Gap of a frustration-free condensate with 4 modes

N bosons with annihilators a, b, c, d have the Hamiltonian H/N, where H = B₁†B₁ + B₂†B₂ + 3B₃†B₃ and
B₁ = 2ac − b²
B₂ = ad − bc
B₃ = bd − 2c²
Bound the least nonzero level Δ as N → ∞.

All bounds are rounded outwards (lower ones down, upper ones up). The percentage width comes from the printed bounds.

H is a sum of positive terms hᵢⱼ, one for each pair of particles. On monomials in the creation operators it acts by differentiation, and is an integer matrix. It conserves n(b) + 2n(c) + 3n(d). Two particles: H = [[4,−4], [−2,2]] on ac,b²; H = [[1,−1], [−1,1]] on ad,bc; H = [[3,−12], [−6,24]] on bd,c²; and H = 0 on any other pair. So a pair term has norm 27.

Upper bounds. A condensate φ on which every B vanishes has zero energy. Move one boson to an eigenvector of the weighted sum of ∇B∇Bᵀ/|φ|². That state is an eigenstate of H/N up to an error of order 1/√N, so each nonzero eigenvalue x is at least Δ. A search for condensates with low x gave these examples. By amplitudes a:b:c:d,
1:0:0:0 has [[0,0,0,0], [0,0,0,0], [0,0,4,0], [0,0,0,1]], x²(x − 1)(x − 4) = 0, so Δ ≤ 1.
0:0:0:1 has [[1,0,0,0], [0,3,0,0], [0,0,0,0], [0,0,0,0]], x²(x − 1)(x − 3) = 0, so Δ ≤ 1.
1:4:8:32 has [[1280,−384,−96,32], [−384,3200,−3056,376], [−96,−3056,3092,−388], [32,376,−388,49]]/1105, x²(1221025x² − 8421205x + 8530436) = 0, so Δ ≤ 1.234.
2:2:1:1 has [[5,−9,6,2], [−9,20,−26,4], [6,−26,68,−28], [2,4,−28,16]]/10, x²(100x² − 1090x + 1691) = 0, so Δ ≤ 1.874.
1:2:2:4 has [[32,−24,0,4], [−24,68,−100,22], [0,−100,200,−50], [4,22,−50,13]]/25, x²(25x² − 313x + 500) = 0, so Δ ≤ 1.880.

Lower bounds. H² sums products of pair terms that coincide (≥ 0), share one particle (T) or are disjoint (R ≥ 0). If T + tR ≥ κH for n particles and some fixed t, averaging over the n-subsets of N particles gives T + tR(n − 3)/(N − 3) ≥ κH(N − 2)/(n − 2). For large N the left side is at most H², so Δ ≥ κ/(n − 2). For n = 3, κ is the least generalized eigenvalue away from the zero mode. On the classes of connected states on which H acts:
a²c,ab²: H = [[8,−4], [−4,2]], T = [[32,−16], [−16,8]], κ = 4
a²d,abc,b³: H = [[2,−1,0], [−2,5,−12], [0,−2,6]], T = [[2,−5,12], [−10,25,−60], [4,−10,24]], κ(κ − 5) = 0, κ = 0
abd,ac²,b²c: H = [[4,−12,−2], [−6,32,−4], [−1,−4,4]], T = [[7,−100,36], [−50,416,−108], [18,−108,18]], 7κ² − 86κ − 261 = 0, κ = (43 − 2√919)/7
acd,b²d,bc²: H = [[5,−4,−2], [−2,8,−12], [−1,−12,26]], T = [[9,−4,−10], [−2,42,−80], [−5,−80,170]], 16κ² − 133κ + 185 = 0, κ = 1.766
ad²,bcd,c³: H = [[2,−1,0], [−2,4,−36], [0,−6,72]], T = [[2,−4,36], [−8,151,−1764], [12,−294,3456]], κ² − 49κ + 45 = 0, κ = (49 − √2221)/2
bd²,c²d: H = [[6,−12], [−12,24]], T = [[18,−36], [−36,72]], κ = 3
That proves nothing.
For n = 4, t = 1, κ is the least generalized eigenvalue away from the zero mode. On the classes of connected states on which H acts:
a³c,a²b²: H = [[12,−4], [−6,2]], T + R = [[96,−32], [−48,16]], κ = 8
a³d,a²bc,ab³: H = [[3,−1,0], [−3,9,−12], [0,−4,6]], T + R = [[6,−10,12], [−30,82,−108], [12,−36,48]], κ² − 10κ + 8 = 0, κ = 5 − √17
a²bd,a²c²,ab²c,b⁴: H = [[5,−12,−2,0], [−6,40,−4,0], [−2,−8,8,−24], [0,0,−2,12]], T + R = [[16,−200,26,48], [−100,960,−156,96], [26,−312,108,−336], [4,16,−28,120]], 4κ³ − 135κ² + 741κ + 2394 = 0, κ = −2.248
a²cd,ab²d,abc²,b³c: H = [[10,−4,−2,0], [−4,9,−12,−3], [−2,−12,34,−12], [0,−1,−4,9]], T + R = [[68,−28,−36,36], [−28,68,−172,96], [−36,−172,652,−408], [12,32,−136,90]], 53κ³ − 1523κ² + 8494κ − 3568 = 0, κ = 0.4569
a²d²,abcd,ac³,b³d,b²c²: H = [[4,−1,0,0,0], [−4,9,−36,−12,−4], [0,−6,84,0,−4], [0,−2,0,15,−12], [0,−1,−6,−18,30]], T + R = [[12,−11,36,12,4], [−44,220,−2352,−144,140], [24,−392,5280,144,−408], [8,−24,144,186,−208], [4,35,−612,−312,476]], 134κ⁴ − 11637κ³ + 218793κ² − 1225858κ + 1496576 = 0, κ = 1.681
abd²,ac²d,b²cd,bc³: H = [[8,−12,−2,0], [−12,33,−4,−3], [−2,−4,10,−36], [0,−1,−12,75]], T + R = [[46,−160,16,108], [−160,554,−88,−174], [16,−88,374,−2076], [36,−58,−692,4110]], 187κ³ − 13565κ² + 179651κ + 22718 = 0, κ = −0.1253
acd²,b²d²,bc²d,c⁴: H = [[6,−4,−2,0], [−2,14,−12,0], [−2,−24,29,−72], [0,0,−6,144]], T + R = [[20,−8,−18,144], [−4,156,−188,864], [−18,−376,832,−10512], [12,144,−876,17280]], 19κ³ − 2576κ² + 34810κ − 87564 = 0, κ = 3.303
ad³,bcd²,c³d: H = [[3,−1,0], [−3,7,−36], [0,−12,72]], T + R = [[6,−8,36], [−24,320,−1872], [36,−624,3672]], κ² − 53κ + 96 = 0, κ = (53 − 5√97)/2
bd³,c²d²: H = [[9,−12], [−18,24]], T + R = [[54,−72], [−108,144]], κ = 6
That proves nothing.

Lower bounds on Δ as n grows. Knabe's version uses only the n-particle gap ε and the pair term's norm, and the other columns are κ/(n − 2):
n | largest matrix | gap ε of H ≥ | Knabe (ε − 27)/(n − 2) | t = 0 | t = 1 | t = 100 | seconds
3 | 3 | 2.468 | none | fails (≈ −2.5) | fails (≈ −2.5) | fails (≈ −2.5) | 0.02
4 | 5 | 3.255 | none | fails (≈ −1.2) | fails (≈ −1.1) | fails (≈ −0.92) | 0.02
5 | 6 | 4.134 | none | fails (≈ −0.57) | fails (≈ −0.47) | fails (≈ −0.20) | 0.03
7 | 10 | 6 | none | fails (≈ −0.0046) | 0.142 | 0.378 | 0.1
10 | 18 | 8.9 | none | 0.306 | 0.453 | 0.674 | 0.2
15 | 36 | 13.82 | none | 0.587 | 0.710 | 0.881 | 0.4
25 | 91 | 23.76 | none | 0.795 | 0.891 | 0.943 | 1

So 0.943 ≤ Δ ≤ 1, a width of 5.7% of the upper bound. A worst state (uncertified) at n = 25, t = 100 has mean composition 96:<1:≈0:4%, against 100:0:0:0% for the nearest tied best condensate above.